Magnetization steps of spins 5/2 on a doubly bridged pair of tetrahedra

All 8 sites have spin s = 5/2. H = Σ J Sᵢ·Sⱼ over 14 bonds:
J = 1 on 1–2, 1–3, 1–4, 2–3, 2–4, 3–4, 3–6, 4–5, 5–6, 5–7, 5–8, 6–7, 6–8, 7–8
Bound the lowest energy E(S) of each total spin. With M the total Sᶻ, which M are provably the ground state's in H − hM?

Bounds on E(S) are rounded outwards (lower ones down, upper ones up). Gaps, steps and percentages come from the printed numbers.

The polarized state has E(20) = 14×6.25 = 87.5. A magnon Σ uᵢS⁻ᵢ lowers this by ε if εuᵢ = Σⱼ J sⱼ(uᵢ − uⱼ). Here Σⱼ J sⱼ is 7.5 on {1,2,7,8} and 10 on {3,4,5,6}, which leads to ε(ε − 10)⁴(ε − 15)(ε² − 15ε + 25) = 0. The largest ε is 15. With each spin split into 2s spins 1/2, magnons are bosons whose hard cores and SᶻSᶻ repulsion (J > 0) only raise the energy, so E(20 − k) ≥ 87.5 − 15k, and ε is the saturation field. A mode with this ε has u = 1 on {3,5} and −1 on {4,6}, and 0 elsewhere.

For S = 10, split H − 5M into solvable pieces, whose minima add up to a lower bound. S(A) sums the spins on the sites A, and a ⊗ b → c gives the sizes of two spins and of their sum. M′ is a piece's own M:
  S₃·S₆ is least at 5/2 ⊗ 5/2 → 0: −8.75; likewise S₄·S₅
  0.5 S(1,2,3,4)² − 5M′ is least at spin 4: 0.5×20 − 5×4 = −10; likewise S(5,6,7,8)²
The pieces' fields total 5 on every site. Subtract the squares' s(s+1) terms, 35. The sum is −2×8.75 − 2×10 − 35 = −72.5, so at M = S, E(S) ≥ −72.5 + 5S.

A moment bound minimizes ⟨H⟩ requiring only ⟨O†O⟩ ≥ 0 for spin polynomials O of a given degree (at degree 3, scalars and vectors on connected sites), and that S² acts as S(S+1) in the moments used. From degree 2 it also uses two facts about a sector's lowest state: ⟨[H, Sᵢ·Sⱼ×Sₖ]⟩ = 0, and ⟨[O, [H, O]]⟩ ≥ 0 for O = Σ c Sᵢ·Sⱼ. At S = 10 the sizes are 7 (<0.1 s), 67 (<0.1 s) and 278 (0.2 s) moments. Certified bounds on E(S), with the pieces retuned for each S:
S | multiplets | magnons ≥ | pieces ≥ | degree 1 ≥ | degree 2 ≥ | degree 3 ≥ | trial ≤
19 | 7 | 72.50 | 72.50 | 57.17 | 72.42 | 72.49 | 72.50
18 | 28 | 57.50 | 57.50 | 44.09 | 58.34 | 58.47 | 58.48
17 | 84 | 42.50 | 44.50 | 32.01 | 45.24 | 45.43 | 45.44
16 | 210 | 27.50 | 31.50 | 20.92 | 33.12 | 33.37 | 33.39
15 | 462 | 12.50 | 20.50 | 10.84 | 21.98 | 22.28 | 22.31
14 | 916 | −2.50 | 9.50 | 1.76 | 11.83 | 12.17 | 12.20
13 | 1660 | −17.50 | 0.50 | −6.32 | 2.65 | 3.02 | 3.06
12 | 2779 | −32.50 | −8.50 | −13.40 | −5.58 | −5.19 | −5.11
11 | 4333 | −47.50 | −15.50 | −19.51 | −12.88 | −12.50 | −12.36
10 | 6328 | −62.50 | −22.50 | −25.01 | −19.19 | −18.90 | −18.78
9 | 8680 | −77.50 | −27.50 | −30.01 | −24.41 | −24.09 | −23.86
8 | 11,200 | −92.50 | −32.50 | −34.51 | −29.05 | −28.74 | −28.58
7 | 13,600 | −107.50 | −36.50 | −38.51 | −33.17 | −32.88 | −32.65
6 | 15,520 | −122.50 | −40.50 | −42.01 | −36.76 | −36.51 | −36.13
5 | 16,576 | −137.50 | −43.50 | −45.01 | −39.83 | −39.62 | −39.41
4 | 16,429 | −152.50 | −46.50 | −47.51 | −42.39 | −42.22 | −41.87
3 | 14,875 | −167.50 | −48.50 | −49.51 | −44.44 | −44.30 | −44.13
2 | 11,900 | −182.50 | −50.50 | −51.01 | −45.97 | −45.88 | −45.81
1 | 7700 | −197.50 | −51.50 | −52.01 | −46.99 | −46.95 | −46.81
0 | 2666 | −212.50 | −52.50 | −52.51 | −47.51 | −47.51 | −47.49

Relative to the spectrum's width, about 87.5 + 47.49 = 134.99, the worst gaps to the trial energies are 122% for magnons (at S = 0), 3.7% for pieces (at S = 0), 11% for degree 1 (at S = 19), 0.47% for degree 2 (at S = 6) and 0.28% for degree 3 (at S = 6).

M = S is lowest wherever its trial energy − hS is below the lower bound − hS′ of every other spin S′. That proves these steps below saturation:
  M = 0 between h = 0 and −46.95 + 47.49 = 0.54
  M = 1 between h = −46.81 + 47.51 = 0.7 and −45.88 + 46.81 = 0.93
  M = 2 between h = −45.81 + 46.95 = 1.14 and −44.3 + 45.81 = 1.51
  M = 3 between h = −44.13 + 45.88 = 1.75 and −42.22 + 44.13 = 1.91
  M = 5 between h = −39.41 + 42.22 = 2.81 and −36.51 + 39.41 = 2.9
  M = 7 between h = −32.65 + 36.51 = 3.86 and −28.74 + 32.65 = 3.91
  M = 8 between h = −28.58 + 32.88 = 4.3 and −24.09 + 28.58 = 4.49
  M = 9 between h = −23.86 + 28.74 = 4.88 and −18.9 + 23.86 = 4.96
  M = 10 between h = −18.78 + 24.09 = 5.31 and −12.5 + 18.78 = 6.28
  M = 11 between h = −12.36 + 18.9 = 6.54 and −5.19 + 12.36 = 7.17
  M = 12 between h = −5.11 + 12.5 = 7.39 and 3.02 + 5.11 = 8.13
  M = 13 between h = 3.06 + 5.19 = 8.25 and 12.17 − 3.06 = 9.11
  M = 14 between h = 12.2 − 3.02 = 9.18 and 22.28 − 12.2 = 10.08
  M = 15 between h = 22.31 − 12.17 = 10.14 and 33.37 − 22.31 = 11.06
  M = 16 between h = 33.39 − 22.28 = 11.11 and 45.43 − 33.39 = 12.04
  M = 17 between h = 45.44 − 33.37 = 12.07 and 58.47 − 45.44 = 13.03
  M = 18 between h = 58.48 − 45.43 = 13.05 and 72.5 − 58.48 = 14.02
  M = 19 between h = 72.5 − 58.47 = 14.03 and 87.5 − 72.5 = 15
The widest of these, at 1/2 of the full M, spans 6.5% of the saturation field. The table leaves M = 4 and 6 undecided.